A moment bootstrap for the Emery model on the CuO₃ chain

Spin-½ holes move on an infinite one-dimensional lattice with sites A, B, C and D in each cell. A is copper, and the rest oxygen. Each cell's bonds, with the far end's cell offset in brackets, are of two types:
  α (Cu–O): A–B, B–A(1)
  β (Cu–O): A–C, A–D
Coordination numbers are 4 for A, 2 for B, and 1 for C and D.

  H = −Σ_bonds t T_ij + Σ_sites [U d_i + ε n_i],

with T_ij = Σ_σ (c†_iσ c_jσ + h.c.), n_i = n_i↑ + n_i↓ and d_i = n_i↑ n_i↓. Here t = 1; U = 8, ε = 0 on A; U = 4, ε = 3 on B, C and D. There are n = 5/16 holes per site, or 5/4 per cell, and e is the ground-state energy per site. Which families of operators raise the lower bound on e most?

Bounds on e are rounded outwards (lower ones down, upper ones up). Gaps and percentages come from the rounded bounds.

For any operators O_a, the matrix ⟨O_a† O_b⟩ is positive semidefinite. The expectation values (moments) of a ground state averaged over the symmetries of H obey this. So the least energy of all symmetric moments that do, and that have the given density, is a lower bound, which a sum of squares certifies. Sites are named by position, so B1 is site B of cell 1. The equations of motion
  [c↑(A1), H] = −[c↑(B0) + c↑(B1) + c↑(C1) + c↑(D1)] + 8 n↓(A1) c↑(A1),
  [c↑(B0), H] = −[c↑(A0) + c↑(A1)] + 3 c↑(B0) + 4 n↓(B0) c↑(B0),
  [c↑(C0), H] = −c↑(A0) + 3 c↑(C0) + 4 n↓(C0) c↑(C0)
suggest which O to try.

Positive density matrices on single bonds, kept throughout, give e ≥ −0.3832. At that optimum the amplitudes g = ⟨c†_i↑ c_j↑⟩ around site A have Σg² = 2 × 0.182² + 2 × 0.162² ≈ 0.119, within Pauli's limit ⟨n↑⟩(1 − ⟨n↑⟩) = 0.421 × 0.579 ≈ 0.244. Operators are taken from windows: those of radius 0 to 3, counted in bonds, around the sites A0 B0 hold 2, 6, 10 and 14 sites. Taking as O every c_i and c†_i in the largest window gives −0.3513. That optimum has Σg² = 2 × 0.1632² + 2 × 0.1504² ≈ 0.099. The site is empty, spin up, spin down or doubly occupied with probabilities 0.1160, 0.44175, 0.44175 and 0.0005, for which Cauchy–Schwarz allows 0.44175(√0.1160 + √0.0005)² ≈ 0.058, so no state has these moments. Adding b_iσ = (2n_i,−σ − 1)c_iσ gives −0.2989. With windows of radius 0, 1, 2 and 3 this bound is −0.3832, −0.3029, −0.2994 and −0.2989.

Upper bounds come from trial states. Uncorrelated sites, filled at random so as to minimize just the on-site terms, have energy 0.1875. A Hartree–Fock state (local spins up to 0.37, a net spin of 0.09 per site) gives e ≤ −0.1214. Matrix-product states of bond dimension 16, 40 and 100 give e ≤ −0.1704, −0.1713 and −0.1715. A gap is the distance from a lower bound to −0.1715, relative to the energy 0.1875 + 0.1715 = 0.3590 gained over the uncorrelated sites.

Each round now tries every remaining family and keeps the best. One-site operators fill the window of radius 3, and the others that of radius 2, which has 9 bonds. Here a pair i, j is a bond; a triple i, j, k is any three connected sites; l is two bonds from i; ñ_i = n_i − 1; S is the spin. Adjoints and all spin components are included. The 4-site ρ is the density matrix of the sites A0 B0 C0 D0. A ground state also has ⟨[H, O]⟩ = 0, which is tried for number-conserving O of low degree whose equation needs no new moments. Trials above a size limit were skipped. Each entry is the rise of the rounded lower bound, in percent of the distance 0.1274 from −0.2989 to the upper bound, and 0 stands for anything under 0.05.
family | new moments at first | round 1 | round 2 | round 3 | round 4 | round 5 | round 6
{n_i, n_i², S_i, c†_i c_j} | 212 | 66.0 | 0 | 0 | 0 | 0 | 0
{c_i c_i, c_i c_j} | 71 | 61.0 | 0.1 | 0.5 | 0.3 | 0.3 | 0.1
ñ_i c_j | 148 | 45.1 | 1.4 | 1.3 | 1.0 | 1.3 | kept
S_i c_j | 180 | 81.8 | kept | kept | kept | kept | kept
c†_i c_j c_j | 147 | 1.9 | 1.6 | kept | kept | kept | kept
S_i S_j | 35 | 0 | 0 | 0 | 0 | 0 | 0
ñ_i b_j | 148 | 38.5 | 1.3 | 1.3 | kept | kept | kept
c†_i c_j c_k | 1186 | 42.9 | not tried | not tried | not tried | not tried | not tried
c_i c_l | 60 | 0 | 0 | 0 | 0 | 0.3 | 0.3
S_i S_l | 72 | 0 | 0 | 0 | 0 | 0 | 0
4-site ρ | 491 | 54.3 | 0.6 | 0.4 | 0.4 | 0.3 | 0.3
⟨[H, O]⟩ = 0 | 0 | 21.4 | 1.1 | 1.1 | 1.3 | kept | kept
Most of what {n_i, n_i², S_i, c†_i c_j} offered in round 1 is also supplied by S_i c_j. Most of what {c_i c_i, c_i c_j} offered in round 1 is also supplied by S_i c_j.

In the ladder each row adds to those above it. The last columns are some uncertified means at one optimum. Sums and limits use their unrounded values.
added | moments | largest matrix | seconds for this solve alone | lower bound | gap | d_i on A | n_i on B | n_i on C and D | T_ij on α | T_ij on β | Σg² | its Cauchy–Schwarz limit
bonds only | 26 | 4 | <0.1 | −0.3832 | 59% | 0.000 | 0.157 | 0.125 | 0.728 | 0.649 | 0.119 | 0.066
c_i | 46 | 14 | <0.1 | −0.3513 | 50% | 0.001 | 0.161 | 0.102 | 0.653 | 0.602 | 0.099 | 0.058
b_i | 95 | 28 | <0.1 | −0.2989 | 35% | 0.003 | 0.172 | 0.092 | 0.573 | 0.572 | 0.082 | 0.067
S_i c_j | 275 | 46 | 0.1 | −0.1947 | 6.5% | 0.032 | 0.237 | 0.093 | 0.648 | 0.516 | 0.086 | 0.152
c†_i c_j c_j | 479 | 64 | 0.3 | −0.1927 | 5.9% | 0.031 | 0.236 | 0.094 | 0.642 | 0.515 | 0.085 | 0.151
ñ_i b_j | 764 | 82 | 0.8 | −0.1911 | 5.5% | 0.032 | 0.234 | 0.094 | 0.642 | 0.514 | 0.084 | 0.152
⟨[H, O]⟩ = 0 | 764 | 82 | 0.9 | −0.1895 | 5.0% | 0.033 | 0.233 | 0.090 | 0.634 | 0.509 | 0.083 | 0.150
ñ_i c_j | 1053 | 100 | 2 | −0.1879 | 4.6% | 0.033 | 0.233 | 0.090 | 0.634 | 0.508 | 0.083 | 0.150
c_i c_l | 1105 | 100 | 2 | −0.1875 | 4.5% | 0.033 | 0.233 | 0.090 | 0.633 | 0.508 | 0.082 | 0.150

From the bound −0.1875 after round 6, leaving out S_i c_j costs 0.0351; c_i costs 0.0098; b_i costs 0.0047; ⟨[H, O]⟩ = 0 costs 0.0023; c†_i c_j c_j costs 0.0021; ñ_i c_j costs 0.0016; ñ_i b_j costs 0.0009; c_i c_l costs 0.0004.

The gap 0.0160 of the best bound splits among the terms of H by the difference of their uncertified means:
term | coefficient per site | mean in the bound | in the best trial state | part of the gap
d_i on A | 2 | 0.03277 | 0.03164 | −0.00226
d_i on B | 1 | 0.00557 | 0.00533 | −0.00024
n_i on B | 0.75 | 0.23336 | 0.22138 | −0.00899
d_i on C and D | 2 | 0.00071 | 0.00086 | 0.00030
n_i on C and D | 1.5 | 0.09023 | 0.09804 | 0.01172
T_ij on α bonds | −0.5 | 0.63305 | 0.59347 | 0.01979
T_ij on β bonds | −0.5 | 0.50754 | 0.51646 | −0.00446
These approximate parts add up to 0.01586.

Result: −0.1875 ≤ e ≤ −0.1715, a gap of 4.5%. The best mean-field energy found, −0.1214, is too high by 0.0501 to 0.0661.